Casimir bounds for Ni₄Cu₃Cr as a ring of 7 with one edge capped

Sites 1, 2, 8 are Cu²⁺ (s = 1/2); sites 3, 4, 6, 7 are Ni²⁺ (s = 1); site 5 is Cr³⁺ (s = 3/2). H = Σ J Sᵢ·Sⱼ over 9 bonds (model values, cm⁻¹):
J = 40 on 1–7, 2–3
J = 10 on 1–8, 2–8, 3–4, 6–7
J = −10 on 1–2
J = 8 on 4–5, 5–6
Bound E₀, the lowest of its 2592 energies, by splitting H into solvable pieces.

Bounds are rounded outwards (lower ones down, upper ones up). Gaps, the slack and its shares come from the printed numbers.

If H is a sum of pieces, E₀ is at least the sum of their lowest eigenvalues. S(A) sums the spins on the sites A, so S(A)² = Σ s(s+1) + 2Σ Sᵢ·Sⱼ. Two such spins of sizes a and b, coupled to c (written a ⊗ b → c), have S(A)·S(B) = [c(c+1) − a(a+1) − b(b+1)]/2. Images are under (1 2)(3 7)(4 6).

Minimizing each bond, E₀ ≥ −10×(1/2)×(1/2) − 2×40×(1/2)×(1 + 1) − 2×10×(1/2)×(1/2 + 1) − 2×10×1×(1 + 1) − 2×8×1×(3/2 + 1) = −177.5. That would need S₄·S(3,5) = −2 − 2.5 = −4.5, below its minimum −3.5.

A star is a site with some of its neighbours. A linear program shares the couplings among stars:
  10 S₁·S(7,8) ≥ −10×(1/2)×(3/2 + 1) = −12.5; likewise S₂·S(3,8)
  2 S₃·S(2,4) ≥ −2×1×(3/2 + 1) = −5; likewise S₇·S(1,6)
  8 S₄·S(3,5) ≥ −8×1×(5/2 + 1) = −28; likewise S₆·S(5,7)
  −10 S₁·S₂ ≥ −10×(1/2)×(1/2) = −2.5
  28 S₁·S₇ ≥ −28×(1/2)×(1 + 1) = −28; likewise S₂·S₃
Pairs in several pieces get their full J: 28 + 10 + 2 = 40 on 1–7; 8 + 2 = 10 on 3–4 (and pairs equivalent by symmetry). So E₀ ≥ −2×12.5 − 2×5 − 2×28 − 2.5 − 2×28 = −149.5. Triangles such as S(1,2,8)² gain nothing.

Any state's mean energy bounds E₀ from above. A collinear state with 3, 5, 7, 8 down satisfies every bond and gives −2×20 − 2×12 − 2×10 − 3×2.5 = −91.5. In a coupled state Sᵢ acts as gᵢS(A) (projection theorem), with g = 1 at first. Joining A to B adds the energy K times the product S(A)·S(B), where K = Σ J gᵢgⱼ over the bonds between them:
  S₂ with S₃, 1/2 ⊗ 1 → 1/2: product (0.75 − 0.75 − 2)/2 = −1, K = 40, energy −40; g scales by (0.75 − 1)/0.75 = −1/3 and 4/3.
  S₁ with S₇, 1/2 ⊗ 1 → 1/2: product (0.75 − 0.75 − 2)/2 = −1, K = 40, energy −40; g scales by (0.75 − 1)/0.75 = −1/3 and 4/3.
  S(2,3) with S₅, 1/2 ⊗ 3/2 → 2: product (6 − 0.75 − 3.75)/2 = 0.75, K = 0, energy 0; g scales by (0.75 + 0.75)/6 = 1/4 and 3/4.
  S(2,3,5) with S₄, 2 ⊗ 1 → 1: product (2 − 6 − 2)/2 = −3, K = 10×(1/3) + 8×(3/4) = 28/3, energy −28; g scales by (6 − 3)/2 = 3/2 and −1/2.
  S(1,7) with S(2,3,4,5), 1/2 ⊗ 1 → 3/2: product (3.75 − 0.75 − 2)/2 = 0.5, K = −10×(−1/3)×(−1/8) = −5/12, energy −5/24; g scales by (0.75 + 0.5)/3.75 = 1/3 and 2/3.
  S(1…5,7) with S₆, 3/2 ⊗ 1 → 1/2: product (0.75 − 3.75 − 2)/2 = −2.5, K = 8×(3/4) + 10×(4/9) = 94/9, energy −235/9; g scales by (3.75 − 2.5)/0.75 = 5/3 and −2/3.
  S(1…7) with S₈, 1/2 ⊗ 1/2 → 1: product (2 − 0.75 − 0.75)/2 = 0.25, K = 10×(−5/27) + 10×(−5/36) = −175/54, energy −175/216.
So E₀ ≤ −2×40 − 28 − 5/24 − 235/9 − 175/216 = −7297/54, with S = 1.

method | certified E₀ | relative gap to −139.58
9 bonds | ≥ −177.50 | 27%
+ 14 stars | ≥ −149.50 | 7.1%
+ 1 triangle | ≥ −149.50 | 7.1%
+ mixtures of S(A)², S(B)², S(A)·S(B) (0.2 s) | ≥ −149.50 | 7.1%
SDP, ⟨O†O⟩ ≥ 0 for O linear in the spins (16 moments, <0.1 s) | ≥ −204.30 | 46%
SDP, O quadratic (187 moments, 0.1 s) | ≥ −140.00 | 0.30%
collinear | ≤ −91.50 | 34%
coupled | ≤ −135.12 | 3.2%
diagonalization (blocks ≤ 124, <0.1 s) | −139.59 to −139.58 | 0

Uncertified ⟨Sᵢ·Sⱼ⟩, averaged over images, in the ground state (coupled state in brackets): 0.08 (0.02) on 1–2, −0.97 (−1.00) on 1–7, −0.17 (−0.04) on 1–8, −1.28 (−1.06) on 3–4, −2.01 (−2.06) on 4–5. The last split's slack, −139.58 + 149.5 = 9.92, divides among its pieces by how far their means in that state (from unrounded correlations) exceed their minima:
piece | mean | minimum | share with images
8 S₄·S(3,5) | −26.3 | −28 | 34%
10 S₁·S(7,8) | −11.39 | −12.5 | 22%
−10 S₁·S₂ | −0.84 | −2.5 | 17%
28 S₁·S₇ | −27.18 | −28 | 17%
2 S₃·S(2,4) | −4.50 | −5 | 10%

Diagonalization finds S = 1 for the ground state. It puts other total spins, led by 0, above −135.19, so at least 4.39 cm⁻¹ higher.